Barta's bound for the Heisenberg model on a trivalent cage of 6 quadrilaterals and 6 hexagons

For 20 spins 1/2, H = Σ Sᵢ·Sⱼ over 30 bonds: the path 1–2–…–20, 1–4, 1–10, 2–13, 3–6, 5–8, 7–14, 9–16, 11–20, 12–19, 15–18, 17–20. Bound the lowest energy E with total Sᶻ = 0, and the step from E to the lowest energy with Sᶻ = 1.

Bounds are rounded outwards (lower ones down, upper ones up) unless marked “about”. Errors and the step's range come from the printed bounds.

Rotating the sublattice {1,3,5,7,9,11,13,15,17,19} by π about z (Marshall) makes every exchange element −1/2, so E ≥ min Hψ/ψ for any ψ > 0 on the 184,756 configurations with 10 spins down. By Lieb–Mattis the ground state has spin (10 − 10)/2 = 0, so E is its energy. If a counts antiparallel bonds, ψ = 1 has Hψ/ψ = 7.5 − a. As a is at most 30 and averages 30×2×10×10/(20×19) = 300/19, −22.5 ≤ E ≤ −8.289.

Take ψ = tᵃ with t = 1.32. Exchanging an antiparallel bond's spins adds −½t^(the change in a) to the diagonal energy. The worst configuration at each a:
a | configurations | down spins of the worst | Hψ/ψ
30 | 2 | {1,3,5,7,9,11,13,15,17,19} | −7.5 − ½(30t⁻⁴) ≥ −12.441
26 | 88 | {1,4,5,7,9,11,13,15,17,19} | −5.5 − ½(t⁴ + 2 + 4t⁻² + 19t⁻⁴) ≥ −12.295
24 | 578 | {1,3,5,7,9,11,12,14,17,18} | −4.5 − ½(9 + 6t⁻² + 9t⁻⁴) ≥ −12.204
22 | 3726 | {2,3,5,8,9,11,13,15,17,19} | −3.5 − ½(2t⁴ + 6 + 4t⁻² + 10t⁻⁴) ≥ −12.331
20 | 15,536 | {2,3,6,7,9,10,12,15,17,19} | −2.5 − ½(2t⁴ + 10 + 4t⁻² + 4t⁻⁴) ≥ −12.343
18 | 38,244 | {2,5,6,8,10,11,13,15,17,18} | −1.5 − ½(2t⁴ + 16) ≥ −12.536
16 | 55,960 | {2,3,6,7,9,10,12,15,18,19} | −0.5 − ½(4t⁴ + 12) ≥ −12.572
14 | 45,122 | {2,3,5,8,9,12,13,16,17,19} | 0.5 − ½(6t⁴ + 8) ≥ −12.608
12 | 19,688 | {3,4,9…16} | 1.5 − ½(6t⁴ + 4t² + 2) ≥ −12.093
10 | 5092 | {1,4,5,8…12,15,16} | 2.5 − ½(6t⁴ + 4t²) ≥ −10.093
8 | 670 | {1,2,7…14} | 3.5 − ½(8t⁴) ≥ −8.644
6 | 46 | {1…6,10,11,12,13} | 4.5 − ½(6t⁴) ≥ −4.608
4 | 4 | {1…10} | 5.5 − ½(4t⁴) ≥ −0.572
So E ≥ −12.608. Raising t worsens the row a = 14, and lowering it a = 30. Numerically, those values of a hold 0.48% and 7.3% of the true state's weight.

For comparison, H is the sum of the stars of 3 bonds around {1,3,5,7,9,11,13,15,17,19}, with the minima −(3 + 2)/4, so E ≥ −10×1.25 = −12.5.

The eigenvector certifies −11.37577 ≤ E ≤ −11.37576. Barta's and Rayleigh's bounds, each optimized, with parameters counted after symmetry and errors relative to that upper end:
  tᵃ (1 parameter, 0.4 s): −12.501 (9.9%) and −10.980 (3.5%)
  a factor per bond (6 parameters, 0.5 s): −12.442 (9.4%) and −10.981 (3.5%)
  + pairs at distance 2 (13 parameters, 0.9 s): −12.385 (8.9%) and −11.135 (2.1%)
  + all pairs (30 parameters, 2 s): −11.991 (5.4%) and −11.249 (1.1%)
Rayleigh's best t is about 1.442, and at its unrounded value Barta's bound is about −16.6.

With 9 spins down, such functions give [−11.58, −10.898]. So by them alone the singlet–triplet gap lies between −11.58 + 11.249 = −0.331 and −10.898 + 11.991 = 1.093, which doesn't even show its sign. That sector's eigenvector certifies [−10.96137, −10.96136], and the two eigenvectors narrow the difference to [0.41439, 0.41441].